Testing twelve moments of two boson modes

The a are boson annihilation operators. Does any state have these means?
  (a) ⟨a₁⟩ = 0.24, ⟨a₂⟩ = −0.14, ⟨a₁†a₁⟩ = 0.52, ⟨a₂†a₁⟩ = 0.32, ⟨a₂†a₂⟩ = 0.5, ⟨a₁†a₁²⟩ = 0.2, ⟨a₂†a₁²⟩ = 0, ⟨a₁†a₁a₂⟩ = −0.44, ⟨a₁†²a₁²⟩ = 0, ⟨a₂†²a₁²⟩ = 0, ⟨a₁†a₂†a₁²⟩ = 0, ⟨a₁†a₂†a₁a₂⟩ = 0.16
  (b) ⟨a₁⟩ = −0.2, ⟨a₂⟩ = −0.04, ⟨a₁†a₁⟩ = 0.72, ⟨a₂†a₁⟩ = 0, ⟨a₂†a₂⟩ = 0.36, ⟨a₁†a₁²⟩ = −0.16, ⟨a₂†a₁²⟩ = −0.32, ⟨a₁†a₁a₂⟩ = 0.04, ⟨a₁†²a₁²⟩ = 0.64, ⟨a₂†²a₁²⟩ = −0.32, ⟨a₁†a₂†a₁²⟩ = −0.16, ⟨a₁†a₂†a₁a₂⟩ = 0.04
  (c) ⟨a₁⟩ = −0.15, ⟨a₂⟩ = −0.5, ⟨a₁†a₁⟩ = 1.05, ⟨a₂†a₁⟩ = 0, ⟨a₂†a₂⟩ = 0.3, ⟨a₁†a₁²⟩ = −0.8, ⟨a₂†a₁²⟩ = 0.3, ⟨a₁†a₁a₂⟩ = −0.2, ⟨a₁†²a₁²⟩ = 0.7, ⟨a₂†²a₁²⟩ = −0.6, ⟨a₁†a₂†a₁²⟩ = 0.2, ⟨a₁†a₂†a₁a₂⟩ = 0.05
  (d) ⟨a₁⟩ = 0.4, ⟨a₂⟩ = 0.1, ⟨a₁†a₁⟩ = 0.6, ⟨a₂†a₁⟩ = 0.4, ⟨a₂†a₂⟩ = 0.3, ⟨a₁†a₁²⟩ = 0.2, ⟨a₂†a₁²⟩ = 0.1, ⟨a₁†a₁a₂⟩ = 0.1, ⟨a₁†²a₁²⟩ = 0.4, ⟨a₂†²a₁²⟩ = 0.3, ⟨a₁†a₂†a₁²⟩ = 0.2, ⟨a₁†a₂†a₁a₂⟩ = 0.1

(a) For A = x₁·a₁† + x₂·a₁†a₁ + x₃·a₁†a₂ + x₄·a₂†a₁ with real x, every state has ⟨A†A⟩ = xᵀMx ≥ 0. Here Mᵢⱼ is the real part of ⟨Oᵢ†Oⱼ⟩, for the operators O in A. The given means are real, so the adjoint of each operator has the same mean:
  M₁₁ = 1 + ⟨a₁†a₁⟩; M₁₂ = ⟨a₁⟩ + ⟨a₁†a₁²⟩; M₁₃ = ⟨a₂⟩ + ⟨a₁†a₁a₂⟩; M₁₄ = ⟨a₂†a₁²⟩
  M₂₂ = ⟨a₁†a₁⟩ + ⟨a₁†²a₁²⟩; M₂₃ = ⟨a₂†a₁⟩ + ⟨a₁†a₂†a₁²⟩; M₂₄ = ⟨a₁†a₂†a₁²⟩
  M₃₃ = ⟨a₂†a₂⟩ + ⟨a₁†a₂†a₁a₂⟩; M₃₄ = ⟨a₂†²a₁²⟩
  M₄₄ = ⟨a₁†a₁⟩ + ⟨a₁†a₂†a₁a₂⟩
With the given numbers, M = [[1.52, 0.44, −0.58, 0], [0.44, 0.52, 0.32, 0], [−0.58, 0.32, 0.66, 0], [0, 0, 0, 0.68]]. No principal 2 × 2 minor is negative. Completing squares,
  50xᵀMx = 34x₄² + (2/13)(11x₁ + 13x₂ + 8x₃)² + (7/559)(−79x₁ + 43x₃)² − (893/43)x₁².

The squared forms are independent, so a negative coefficient makes xᵀMx negative for some x, and no state has these means. For example, A = a₁† + 2a₁†a₂ − 2a₁†a₁ demands 1 − 4⟨a₁⟩ + 4⟨a₂⟩ − 8⟨a₂†a₁⟩ + 5⟨a₁†a₁⟩ + 4⟨a₂†a₂⟩ + 4⟨a₁†a₁a₂⟩ − 4⟨a₁†a₁²⟩ + 4⟨a₁†a₂†a₁a₂⟩ − 8⟨a₁†a₂†a₁²⟩ + 4⟨a₁†²a₁²⟩ ≥ 0, but 1 − 4·0.24 + 4·(−0.14) − 8·0.32 + 5·0.52 + 4·0.5 + 4·(−0.44) − 4·0.2 + 4·0.16 = −0.4.

(b) With the given numbers, M = [[1.72, −0.36, 0, −0.32], [−0.36, 1.36, −0.16, −0.16], [0, −0.16, 0.4, −0.32], [−0.32, −0.16, −0.32, 0.76]]. Completing squares,
  25xᵀMx = (2/5)(−2x₂ + 5x₃ − 4x₄)² + (1/10)(−5x₁ + 18x₂ − 4x₄)² + (1/11)(−10x₁ + 11x₄)² + (691/22)x₁².

No square has a negative coefficient, which proves nothing by itself. But the means are those of (3 − a₁† − 2a₂† − a₁†a₂† + 2a₁†² − a₂†²)|0⟩, of squared norm 25.

(c) With the given numbers, M = [[2.05, −0.95, −0.7, 0.3], [−0.95, 1.75, 0.2, 0.2], [−0.7, 0.2, 0.35, −0.6], [0.3, 0.2, −0.6, 1.1]]. Completing squares,
  20xᵀMx = (1/7)(−14x₁ + 4x₂ + 7x₃ − 12x₄)² + (2/35)(−63x₁ + 38x₂ + 5x₄)² − (1/1245)(−629x₁ + 249x₂)² + (25892/249)x₁².

No state has these means: A = a₁† + a₂†a₁ + 2a₁†a₂ demands 1 + 4⟨a₂⟩ + 2⟨a₁†a₁⟩ + 4⟨a₂†a₂⟩ + 2⟨a₂†a₁²⟩ + 4⟨a₁†a₁a₂⟩ + 4⟨a₂†²a₁²⟩ + 5⟨a₁†a₂†a₁a₂⟩ ≥ 0, but 1 + 4·(−0.5) + 2·1.05 + 4·0.3 + 2·0.3 + 4·(−0.2) + 4·(−0.6) + 5·0.05 = −0.05.

(d) With the given numbers, M = [[1.6, 0.6, 0.2, 0.1], [0.6, 1, 0.6, 0.2], [0.2, 0.6, 0.4, 0.3], [0.1, 0.2, 0.3, 0.7]]. Completing squares,
  10xᵀMx = (1/4)(2x₁ + 6x₂ + 4x₃ + 3x₄)² + (1/4)(6x₁ + 2x₂ − 5x₄)² + (1/6)(6x₁ + 7x₄)² − (29/3)x₄².

No state has these means: A = a₂†a₁ − 4a₁†a₂ + 2a₁†a₁ demands −16⟨a₂†a₁⟩ + 5⟨a₁†a₁⟩ + 16⟨a₂†a₂⟩ − 8⟨a₂†²a₁²⟩ + 17⟨a₁†a₂†a₁a₂⟩ − 12⟨a₁†a₂†a₁²⟩ + 4⟨a₁†²a₁²⟩ ≥ 0, but −16·0.4 + 5·0.6 + 16·0.3 − 8·0.3 + 17·0.1 − 12·0.2 + 4·0.4 = −0.1.